Certified correlations of the spin-(1, 1, ½) Heisenberg chain of edge-sharing pentagons

Each cell n ∈ ℤ has spins aₙ, bₙ and cₙ of lengths 1, 1 and ½ (ħ = 1), and

H = Σₙ [aₙ·bₙ₊₁ + 0.5 (bₙ·cₙ + cₙ·aₙ₊₁) + 0.75 aₙ·bₙ].

Bound the mean of O = aₙ·aₙ₊₁, averaged over n, in every ground state, and then other correlations.

Bounds, including those on probabilities, are rounded outwards (lower ones down, upper ones up). Widths and probabilities come from the printed bounds.

The spectrum of O runs from −2 to 1. A matrix-product state of bond dimension χ = 48 has energy at most U = −2.6626 per cell. A ground state of H is a trial state for H + tΣₙO, so if that operator's energy is at least L(t), then t⟨O⟩ ≥ L(t) − U.

For t = 0.5, that operator is the sum of the translates of

K = a₁·b₂ + 0.5 b₁·c₁ + 0.5 c₁·a₂ + 0.25 a₁·b₁ + 0.5 a₂·b₂ + 0.5 a₁·a₂.

The lowest sectors of K begin at −2.878 for total spin ½, −2.832 for 3/2 and −1.618 for 5/2. So ⟨O⟩ ≥ (−2.878 + 2.6626)/0.5 ≥ −0.431.

Averaged over translations, any state's density matrix on the consecutive sites a₁, b₁, c₁, a₂, b₂, c₂, a₃, b₃ (written a₁…b₃) has equal marginals on its first and last five spins. Minimizing the energy over all such matrices, at round values of t picked with hindsight from the optimization below, gives:

t | L(t) | ⟨O⟩
−2 | −4.475 | ≤ 0.907
−1 | −3.552 | ≤ 0.890
−0.5 | −3.128 | ≤ 0.931
0.2 | −2.6541 | ≥ 0.042
0.5 | −2.572 | ≥ 0.181
1 | −2.740 | ≥ −0.078

With t optimized for each side, and shown rounded, the interval closes as follows. Each row rests on separate certificates, which are not printed. Widths are fractions of the operator's spectral range.

best cluster tried of each length, by L(0) | L(0) | best t (lower, upper) | ⟨O⟩ | width | time
a₁…b₂ | −3.054 | 0.615, −4.0 | −0.302 to 0.999 | 43% | 0.1 s
a₁…c₂ | −2.972 | 0.54, −3.904 | −0.205 to 0.999 | 40% | 0.2 s
c₁…c₃ | −2.812 | 0.48, −3.145 | 0.079 to 0.997 | 31% | 0.2 s
a₁…b₃ | −2.766 | 0.397, −1.06 | 0.198 to 0.889 | 23% | 2 s

Without any U, a₁…b₃ allows −1.501 to 1; with U = −1.86 (χ = 1), −0.866 to 1; with U = −2.21 (χ = 2), −0.521 to 1; with U = −2.489 (χ = 4), −0.145 to 0.984; with U = −2.597 (χ = 8), 0.051 to 0.938.

The same method bounds other means. The last two columns, from the density matrix that gives L(0) and from the trial state, are uncertified.

operator | spectral range | proved on a₁…b₃ | width | at L(0) | trial state
aₙ·bₙ₊₁ | 3 | −1.843 to −1.116 | 24% | −1.608 | −1.473
bₙ·cₙ | 1.5 | −0.785 to 0.015 | 53% | −0.498 | −0.424
aₙ·bₙ | 3 | −1.504 to −0.366 | 38% | −0.879 | −1.021
(aₙ·bₙ)² | 3 | 1.420 to 2.574 | 38% | 1.835 | 1.938
aₙ·cₙ | 1.5 | −0.297 to 0.316 | 41% | 0.012 | 0.050
bₙ·aₙ₊₁ | 3 | −0.840 to 0.671 | 50% | 0.004 | −0.125
aₙ·aₙ₊₁ | 3 | 0.198 to 0.889 | 23% | 0.612 | 0.568
cₙ·cₙ₊₁ | 1 | −0.394 to 0.239 | 63% | 0.163 | 0.095
bₙ·cₙ₊₁ | 1.5 | −0.944 to 0.220 | 78% | −0.666 | −0.324

These averages over n have consequences. The spins aₙ and bₙ₊₁ are entangled for at least some n, as −1.116 < −1, the limit for separable states. The spins bₙ and cₙ add up to ½ with mean probability 32.3 to 85.7%. The signs of ⟨bₙ·cₙ⟩, ⟨aₙ·cₙ⟩, ⟨bₙ·aₙ₊₁⟩, ⟨cₙ·cₙ₊₁⟩ and ⟨bₙ·cₙ₊₁⟩ stay open.